Three different atoms in a one-dimensional trap

Atoms A, B and C of masses 1, 2 and 1 move on a continuous line, each in a harmonic trap with ħ = ω = 1. Pairs repel by gδ(x − x′), with g(AB) = 1, g(AC) = 0.5 and g(BC) = 2. E is the lowest level of even parity of the internal motion, without the centre of mass's ½.

Bounds are rounded outwards (lower ones down, upper ones up). Gaps come from the printed numbers.

In mass-scaled coordinates this is a plane oscillator, where a pair of reduced mass μ makes a δ line of strength γ = g√μ: 1√(2/3) = 0.81650 for AB, 0.5√(1/2) = 0.35355 for AC and 2√(2/3) = 1.6330 for BC. Each ordering fills a wedge of angle φ, with cos²φ = (2/3) × (1/2)/1² = 1/3 (54.736°) for BAC, cos²φ = (2/3) × (2/3)/2² = 1/9 (70.529°) for ABC and cos²φ = (1/2) × (2/3)/1² = 1/3 (54.736°) for ACB. Free levels are 1, 3, 3, 3, 5, 5, 5, 5, …, and hard cores on all three pairs give 1 + 180°/70.529° in ABC, so 1 ≤ E ≤ 3.553.

In the free state with (0, 0) quanta along and across AB, √π V = 0.81650 + 0.35355 + 1.6330 ≈ 2.803, so first order estimates 1 + 2.803/√π = 2.581.

Weinstein weakens each line by letting it act on only n Hermite modes. With G their free resolvent, each negative eigenvalue of 1/γ + G(ε) is a level lifted above ε. Take ε = 1.91 and the mode exp(−x²/2), which leaves 1.41 for the motion across. On one line G = Γ(−0.455)/2Γ(0.045) = −0.0826. Between lines √π G = Σⱼ C(2j, j) 4⁻ʲ cos²ʲφ/(2j + 1 − ε):
AB and AC: −1/0.91 + (1/6)/1.09 + (1/24)/3.09 + (5/432)/5.09 + (35/10368)/7.09 + …, so the whole series gives G = −0.5245
AB and BC: −1/0.91 + (1/18)/1.09 + (1/216)/3.09 + (5/11664)/5.09 + 4.17×10⁻⁵/7.09 + …, so G = −0.5903
AC and BC: −1/0.91 + (1/6)/1.09 + (1/24)/3.09 + (5/432)/5.09 + (35/10368)/7.09 + …, so G = −0.5245.
On AB, AC and BC, 1/γ + G = [[1.2247 − 0.0826, −0.5245, −0.5903], [−0.5245, 2.8284 − 0.0826, −0.5245], [−0.5903, −0.5245, 0.6124 − 0.0826]], with eigenvalues −0.018, 1.48 and 2.95. Of one free level under 1.91, none can stay, so E ≥ 1.91. At 1.96, [[1.189, −0.488, −0.557], [−0.488, 2.792, −0.488], [−0.557, −0.488, 0.576]] lifts zero of one, too few.

Rayleigh–Ritz with polynomials in each wedge's polar coordinates gives upper bounds. Gaps are relative to the shift from 1, about 1.01.
n | trial functions | lower | upper | gap | time
1 | 7 | 1.918 | 2.016 | 9.7% | 0.12 s
2 | 19 | 1.997 | 2.011 | 1.4% | 0.13 s
4 | 61 | 2.0071 | 2.0100 | 0.29% | 0.16 s
8 | 127 | 2.00921 | 2.01000 | 0.078% | 0.21 s
16 | 271 | 2.00974 | 2.00999 | 0.025% | 0.46 s
32 | 433 | 2.009910 | 2.009990 | 0.0079% | 1.1 s
So 2.009910 ≤ E ≤ 2.009990. Eight modes give 1.673 without AB (whose trial ⟨V⟩ is 0.238), 1.847 without AC (whose trial ⟨V⟩ is 0.137) and 1.499 without BC (whose trial ⟨V⟩ is 0.264).

The same methods enclose the other low levels of this symmetry.
level | free | bounds (lower at n = 8) | all cores hard
second | 3 | [3.191648, 3.191651] | 1 + 180°/54.736° ≈ 4.289 in BAC
third | 3 | [3.609170, 3.609184] | 1 + 180°/54.736° ≈ 4.289 in ACB
fourth | 3 | [3.8607, 3.8624] | 3 + 180°/70.529° ≈ 5.552 in ABC
fifth | 5 | [5.163630, 5.163634] | 1 + 360°/70.529° ≈ 6.104 in ABC
sixth | 5 | [5.241254, 5.241259] | 3 + 180°/54.736° ≈ 6.289 in BAC

Scaling all couplings:
g(AB), g(AC), g(BC) | lower at n = 16 | upper
0.1, 0.05, 0.2 | 1.1500683 | 1.1500697
0.5, 0.25, 1 | 1.618609 | 1.618686
2, 1, 4 | 2.48246 | 2.48288
10, 5, 20 | 3.377546 | 3.377641